Energy bounds for the spin-1 Heisenberg chain with Fibonacci bonds

An infinite chain has spins Sₙ of length 1 (ħ = 1). A bond of type A adds Sₙ·Sₙ₊₁ to H, and one of type B adds −0.5 Sₙ·Sₙ₊₁. The letters are those of the infinite word that A → AB, B → A generates. Bound the ground-state energy per site, e.

Bounds are rounded outwards (lower ones down, upper ones up). Gaps come from the printed bounds.

The word begins ABAABABAABAABABAABABAABA. The letter counts transform by [[1, 1], [1, 0]], with leading eigenvalue (1 + √5)/2, so A and B have frequencies (−1 + √5)/2 and (3 − √5)/2. Counting longer words in the substituted ones gives theirs likewise. Share each term equally among the windows of three spins that hold it. H is the sum of the windows' operators, so e is at least the mean of their lowest levels.

bonds | frequency | operator | lowest level
AA | −2 + √5 | 0.5 S₁·S₂ + 0.5 S₂·S₃ | −1.5
AB | (3 − √5)/2 | 0.5 S₁·S₂ − 0.25 S₂·S₃ | −1.1147
BA | (3 − √5)/2 | −0.25 S₁·S₂ + 0.5 S₂·S₃ | −1.1147

So e ≥ −1.2057.

On four spins equal shares give −1.1932. Shares may depend on the word, if they still add up along the chain. These optimized and rounded ones do better:

bonds | frequency | operator | lowest level
AAB | −2 + √5 | 0.5 S₁·S₂ + 0.5 S₂·S₃ − 0.25 S₃·S₄ | −1.70723
ABA | (3 − √5)/2 | 0 | 0
BAA | −2 + √5 | −0.25 S₁·S₂ + 0.5 S₂·S₃ + 0.5 S₃·S₄ | −1.70723
BAB | (7 − 3√5)/2 | −0.25 S₁·S₂ + S₂·S₃ − 0.25 S₃·S₄ | −2.22938

So e ≥ −1.1314.

On five spins equal shares give −1.1575. These optimized and rounded ones do better:

bonds | frequency | operator | lowest level
AABA | −2 + √5 | 0.25 S₁·S₂ + 0.3 S₂·S₃ − 0.15 S₃·S₄ + 0.05 S₄·S₅ | −1.02687
ABAA | −2 + √5 | 0.05 S₁·S₂ − 0.15 S₂·S₃ + 0.3 S₃·S₄ + 0.25 S₄·S₅ | −1.02687
ABAB | (7 − 3√5)/2 | 0.05 S₁·S₂ − 0.15 S₂·S₃ + 0.45 S₃·S₄ − 0.1 S₄·S₅ | −1.08791
BAAB | −2 + √5 | −0.1 S₁·S₂ + 0.4 S₂·S₃ + 0.4 S₃·S₄ − 0.1 S₄·S₅ | −1.35946
BABA | (7 − 3√5)/2 | −0.1 S₁·S₂ + 0.45 S₂·S₃ − 0.15 S₃·S₄ + 0.05 S₄·S₅ | −1.08791

So e ≥ −1.1232.

From above, cut the chain into blocks in symmetrized ground states, so that cut bonds average to zero. For example, open blocks have ground energies −2.000 for A, −0.500 for B, −3.414 for AAB, −4.140 for ABA and −2.646 for BAB. Optimized cuts give e ≤ −0.808 for blocks of up to 2 spins, −0.999 for 4, −1.041 for 6, −1.062 for 8 and −1.064 for 10. With up to six, the main blocks are ABAA (36.5% of the spins), AABA (36.4%) and AABAA (27.0%), which as rounded add up to 99.9%. After 15 substitutions A and B become blocks of 1597 and 987 spins that tile the chain with the frequencies of A and B. On them, matrix-product states of bond dimension 16 have energies of at most −1750.67 and −1081.06, so the mean energy over the mean length gives e ≤ −1.095.

In the optimized lower bounds below, each window may pass to the next any operator on their common spins, which can beat the shares printed above. A gap is the distance to −1.095, as a fraction of |e| ≈ 1.095.

spins | words | equal shares | gap | optimized | gap | time
3 | 3 | −1.2057 | 10% | −1.2057 | 10% | 0.1 s
4 | 4 | −1.1932 | 9.0% | −1.130 | 3.2% | 0.3 s
5 | 5 | −1.1575 | 5.7% | −1.113 | 1.6% | 0.6 s
6 | 6 | −1.151 | 5.1% | −1.107 | 1.1% | 3 s

Hence −1.107 ≤ e ≤ −1.095. The lower bound comes from the optimized windows of six spins in this table, by a separate certificate that is not printed.